Partition function of an Ising spin glass on a 3×4 square grid

Spins σ = ±1 on sites a to l have H = −ΣJσσ′ over 17 bonds.
J = 1: ab, ae, cg, ei, fg
J = −1: bf, cd, dh, ef, kl
J = 3: gh, ij
J = −3: bc, fj, gk, hl, jk
Bound ln Z at kT = 4.

Bounds are rounded outwards (lower ones down, upper ones up), and the gaps between them come from the printed numbers.

As a trial state, keep only the tree ae, bc, cd, dh, ei, fj, gh, gk, hl, ij, jk. Correlations multiply along it, with t₁ = tanh(1/4) = 0.2449 and t₃ = tanh(3/4) = 0.6351, so the other bonds' J⟨σσ⟩ are: ab via eijkghdc, −t₁⁴t₃⁵; bf via cdhgkj, −t₁²t₃⁵; cg via dh, t₁²t₃; ef via ij, t₁t₃²; fg via jk, −t₃³; kl via gh, −t₃³. Gibbs–Bogoliubov adds (t₁²t₃ + t₁t₃² − 2t₃³ − t₁²t₃⁵ − t₁⁴t₃⁵)/T to 12 ln 2 + 4 ln cosh(1/4) + 7 ln cosh(3/4), so ln Z ≥ 10.153. Retuning the tree's correlations gives 10.179, with gk moving most, to −0.51.

If a random tree contains each bond with probability ρ, then H is the mean of tree models with couplings J/ρ, and convexity bounds ln Z from above. With the two trees
ae, bc, cg, dh, ef, fg, gh, gk, hl, ij, jk
ab, bc, bf, cd, ei, fj, gh, hl, ij, jk, kl
equally likely, ln Z ≤ 12 ln 2 + 5 ln cosh(1/2) + 5 ln cosh(3/4) + ln cosh(3/2) ≤ 11.066. Weighting all spanning trees by Π|J| makes ρ = |J| times the effective resistance: it runs from about 0.38 on fg to about 0.85 on bc. The unrounded values give 11.100.

Any n sites can hold Σρ ≤ n − 1, and within that limit the best ρ evens out |J|/ρ. Taking the densest part each time, and then contracting it, gives the bonds among f, g, h, j, k, l, with Σ|J| = 17 for five tree bonds; then bc, with Σ|J| = 3 for one tree bond; then ij, with Σ|J| = 3 for one tree bond; then the rest, with Σ|J| = 8 for four tree bonds. So ln Z ≤ 12 ln 2 + 5 ln cosh(17/20) + 2 ln cosh(3/4) + 4 ln cosh(1/2) ≤ 10.938, whatever the signs.

Splitting Z by the relative signs of some spins merges them into one, which feels the sum of their fields. Each line bounds one branch's ln Z with its own best ρ, after any constant ΣJσσ′/T among the merged spins.
h = k: field −d − 3j − 4l; 11 ln 2 + ln cosh(1) + 4 ln cosh(3/4) + ln cosh(1/2) + 4 ln cosh(7/16) ≤ 9.58277
h = −k: field −d + 6g + 3j − 2l; 11 ln 2 + ln cosh(3/2) + 2 ln cosh(7/8) + 2 ln cosh(3/4) + 5 ln cosh(1/2) ≤ 10.28132
h = k = f: field −b − d − e + g − 6j − 4l; 10 ln 2 + ln cosh(3/2) + ln cosh(1) + 2 ln cosh(3/4) + ln cosh(1/2) + 4 ln cosh(7/16) ≤ 9.229
h = k = −f: field b − d + e − g − 4l; 10 ln 2 + ln cosh(1) + 2 ln cosh(3/4) + 3 ln cosh(5/12) + 2 ln cosh(3/8) + ln cosh(1/4) ≤ 8.304
h = −k = f: field −b − d − e + 7g − 2l; 10 ln 2 + ln cosh(7/4) + 2 ln cosh(3/4) + 3 ln cosh(1/2) + 2 ln cosh(3/8) + ln cosh(1/4) ≤ 9.064
h = −k = −f: field b − d + e + 5g + 6j − 2l; 10 ln 2 + ln cosh(3/2) + ln cosh(5/4) + 2 ln cosh(3/4) + 5 ln cosh(1/2) ≤ 9.540
The table sums Z over these branches and those of further splits, giving each its own retuned tree for the lower bound. The spins are picked greedily for the upper bound, in an untimed search. Gaps are relative to ln Z − 12 ln 2, which by enumeration is 2.029.
spins merged | ln Z ≥ | ln Z ≤ | gap | time
hk | 10.223 | 10.685 | 23% | 0.1 s
hkf | 10.261 | 10.513 | 12% | 0.2 s
hkfc | 10.308 | 10.412 | 5.1% | 0.3 s
hkfca | 10.342 | 10.364 | 1.1% | 0.2 s
hkfcai | 10.347 | 10.348 | 0.049% | 0.1 s

Of six rings of 4 bonds, fgkj and ghlk are frustrated. Enumeration gives the levels −25 (×2), −23 (×10), −21 (×12), −19 (×30), … and ln Z = 10.347. Bethe's choice ρ = 1 gives 10.435, which the bounds already show to be too high. At other temperatures, without branching, ln Z is bounded as follows.
T | tree ≥ | exact | reweighted ≤
16 | 8.44 | 8.46 | 8.50
8 | 8.82 | 8.87 | 9.02
2 | 14.50 | 14.92 | 16.97
1 | 26.12 | 26.30 | 31.78